Seven quantum particles joined as a network of 13 bonds: bounds from springs

Seven distinguishable particles of mass 1 move in the one-dimensional continuum at zero total momentum. They are bonded along 15, 16, 17, 24, 26, 27, 34, 35, 36, 45, 47, 57, 67, and H = Σpᵢ²/2mᵢ + Σ_bonds v(r), with ħ = 1. Bound the ground-state energy E for v = √r and v = r³.

Bounds are rounded outwards (lower ones down, upper ones up), and the constants in their formulas in the safe direction. Percentages come from the printed numbers.

If the kinetic energy is at least Σap², with each p conjugate to its bond, then E is at least the sum of the lowest levels e(a) of ap² + v. The naive split divides each particle's 1/2m equally among its bonds. Any springs kr²/2 on the bonds give a split that wastes nothing: if their ground state has ⟨r²⟩ = (1/2)D on a bond, then a = kD²/2 and p = Σₗ⟨rₗ·r⟩pₗ/⟨r²⟩ (optimized Hall–Post). In the tables D, a and e are rounded down in turn, and sums count each bond of a row. For k = 1 the normal modes' z = ω² solve (z² − 8z + 14)²(z² − 10z + 23) = 0, and are 2.59, 2.59, 3.59, 5.41, 5.41, 6.41, so Σω = ΣD ≈ 12.30.
bonds | naive a | D | a
15, 24 | 1/6 + 1/8 = 7/24 | 0.981767 | 0.481933
16, 26 | 1/6 + 1/8 = 7/24 | 0.979813 | 0.480016
17, 27 | 1/6 + 1/10 = 4/15 | 0.932704 | 0.434968
34, 35 | 1/6 + 1/8 = 7/24 | 0.975906 | 0.476196
36 | 1/6 + 1/8 = 7/24 | 1.000625 | 0.500625
45 | 1/8 + 1/8 = 1/4 | 0.915800 | 0.419344
47, 57 | 1/8 + 1/10 = 9/40 | 0.881688 | 0.388686
67 | 1/8 + 1/10 = 9/40 | 0.875827 | 0.383536

For v = √r, scaling gives e(a) ≥ 1.05961 a^(1/5). The best springs obey k ∝ 1/D^(3/4), solved by iteration (0.06 s) and rounded.
bond | naive e | e at k = 1 | tuned k | D | a | e
15 (×2) | 0.828 | 0.91567 | 0.91 | 1.01890 | 0.47236 | 0.91201
16 (×2) | 0.828 | 0.91494 | 0.91 | 1.01904 | 0.47249 | 0.91206
17 (×2) | 0.813 | 0.89709 | 0.95 | 0.95855 | 0.43643 | 0.89769
34 (×2) | 0.828 | 0.91348 | 0.91 | 1.01754 | 0.47110 | 0.91152
36 | 0.828 | 0.92267 | 0.89 | 1.04965 | 0.49028 | 0.91882
45 | 0.803 | 0.89055 | 0.96 | 0.93922 | 0.42342 | 0.89227
47 (×2) | 0.786 | 0.87713 | 1 | 0.89596 | 0.40137 | 0.88278
67 | 0.786 | 0.87479 | 1 | 0.89422 | 0.39981 | 0.88209
Summing over bonds gives E ≥ 10.583 (naive), 11.72463 (k = 1) and 11.72530 (tuned k). Parabolas α + 0.864 kr²/2 that touch v lie above it, so envelope theory gives Σα + (1/2)Σω ≤ 8.300 + 5.953 × √0.864, and E ≤ 13.834. A Gaussian with variances sD has ⟨H⟩ ≤ 1.4881/s + 10.624 s^(1/4), so E ≤ 11.828 at s = 0.629. Write it as exp(−ρ²/4s). Any function of this hyperradius ρ sees at most −0.99207∇² + 7.0089 √ρ in 6 dimensions, the operator that reproduces those terms, so E ≤ 11.798.
Thus 11.72530 ≤ E ≤ 11.798. Relative to the best upper bound, the three splits fall short by 10%, 0.62% and 0.62%, and the envelope misses by 17%. Tuning the springs closes under 1% of the gap left at k = 1.

For v = r³, scaling gives e(a) ≥ 1.02294 a^(3/5). The best springs obey k ∝ √D, solved by iteration (0.06 s) and rounded.
bond | naive e | e at k = 1 | tuned k | D | a | e
15 (×2) | 0.4884 | 0.660149 | 0.99 | 0.991248 | 0.486373 | 0.663791
16 (×2) | 0.4884 | 0.658572 | 0.99 | 0.988662 | 0.483839 | 0.661714
17 (×2) | 0.4628 | 0.620761 | 0.97 | 0.946374 | 0.434377 | 0.620254
34 (×2) | 0.4884 | 0.655422 | 0.99 | 0.983495 | 0.478794 | 0.657566
36 | 0.4884 | 0.675394 | 1 | 1.005510 | 0.505525 | 0.679353
45 | 0.4452 | 0.607284 | 0.96 | 0.930545 | 0.415638 | 0.604058
47 (×2) | 0.4179 | 0.580242 | 0.95 | 0.898848 | 0.383765 | 0.575823
67 | 0.4179 | 0.575617 | 0.94 | 0.892213 | 0.374140 | 0.567114
Summing over bonds gives E ≥ 6.0433 (naive), 8.208587 (k = 1) and 8.208821 (tuned k). Parabolas α + 1.83 kr²/2 that touch v lie below it, so envelope theory gives Σα + (1/2)Σω ≥ −1.3707 + 6.0744 × √1.83, and E ≥ 6.8465. A Gaussian with variances sD has ⟨H⟩ ≤ 1.51861/s + 19.4444 s^(3/2), so E ≤ 8.2542 at s = 0.307. Functions of its hyperradius see at most −1.01241∇² + 1.18205 ρ³ in 6 dimensions, so E ≤ 8.2370.
Thus 8.208821 ≤ E ≤ 8.2370. Relative to the best upper bound, the three splits fall short by 27%, 0.34% and 0.34%, and the envelope misses by 17%. Tuning the springs closes under 1% of the gap left at k = 1.